The lowest S° level of three bosons on a centre of charge 7, from its neighbours in Z

Three identical spinless bosons of unit mass and charge −1 move around a fixed charge Z = 7. In the continuum and in atomic units, H = Σᵢ(pᵢ²/2 − 7/rᵢ) + Σᵢ<ⱼ 1/rᵢⱼ. The sector S° has L = 0 and odd parity, with multiplets at E₁ ≤ E₂ ≤ …. Separate calculations give lower bounds on E₁ for two other values of the attracting charge Z, and for each a trial state with kinetic energy at most T, ⟨Σ1/rᵢ⟩ at least A and repulsion at most B:
Z | E₁ ≥ | T | A | B
6 | −6.66388 | 6.66387 | 2.36980 | 0.89113
10 | −19.53250 | 19.53248 | 4.06443 | 1.57945
What do these prove about E₁ at Z = 7, with no new integrals?

Bounds are rounded outwards (lower ones down, upper ones up), with square roots rounded up, and E₁/Z² and the level without repulsion down. Gaps come from the printed bounds.

E₁ is a minimum over states, so each row gives an upper bound T − 7A + B. Shrinking all lengths by s makes that s²T − s(7A − B), whose least value is −(7A − B)²/(4T).
From Z = 6: 7A − B = 15.69747, so E₁ ≤ −9.03360 as it stands, and E₁ ≤ −9.24427 at s ≈ 1.1778.
From Z = 10: 7A − B = 26.87156, so E₁ ≤ −7.33908 as it stands, and E₁ ≤ −9.24205 at s ≈ 0.6879.

Without repulsion the sector begins with 2p3p4p and 2p3d4d at −10.37848, so E₁ ≥ −(61/288)Z² ≥ −10.37848. Gaps below are measured from −9.24427, relative to the 1.13421 between these two.

1. In lengths 1/Z, H/Z² has a unit attracting charge and a positive repulsion of strength 1/Z. So E₁/Z² can only rise as Z falls, and E₁ ≥ (7/10)² × (−19.53250) ≥ −9.57093, a gap of 29%.
2. A minimum of linear functions of Z is concave, and lies above its chords. As 7 = (3/4)·6 + (1/4)·10, E₁ ≥ (3/4)(−6.66388) + (1/4)(−19.53250) ≥ −9.88104, a gap of 56%. Even −(61/288)Z² alone would lose (61/288) × 1 × 3 = 0.635 to this chord, against the 0.637 lost here.
3. Likewise E₁/Z² is concave in 1/Z. As 1/7 = (9/14)/6 + (5/14)/10, E₁ ≥ 49[(9/14)(−0.18510778) + (5/14)(−0.19532500)] ≥ −9.24909, a gap of 0.42%.
4. By the dilation above, √(−E₁) is a maximum of the linear functions (ZA − B)/(2√T), so it's convex in Z. Then √(−E₁) ≤ (3/4) × 2.5814493 + (1/4) × 4.4195589, and E₁ ≥ −9.24754, a gap of 0.29%.
5. Its slope never exceeds the limit √(61/288), so Z = 6 alone gives √(−E₁) ≤ 2.5814493 + 1 × 0.4602234, and E₁ ≥ −9.25178, a gap of 0.66%.

Thus −9.24754 ≤ E₁ ≤ −9.24427, by step 4. Uncertified, an interpolation of separate variational energies at Z = 4, 6, 10 and 18 gives E₁ ≈ −9.24553, and step 4 with those energies as inputs gives −9.24752. So of the gap of 0.00327, about 0.00126 is in the borrowed trial state, 0.00199 in the chord and 0.00002 in the given lower bounds.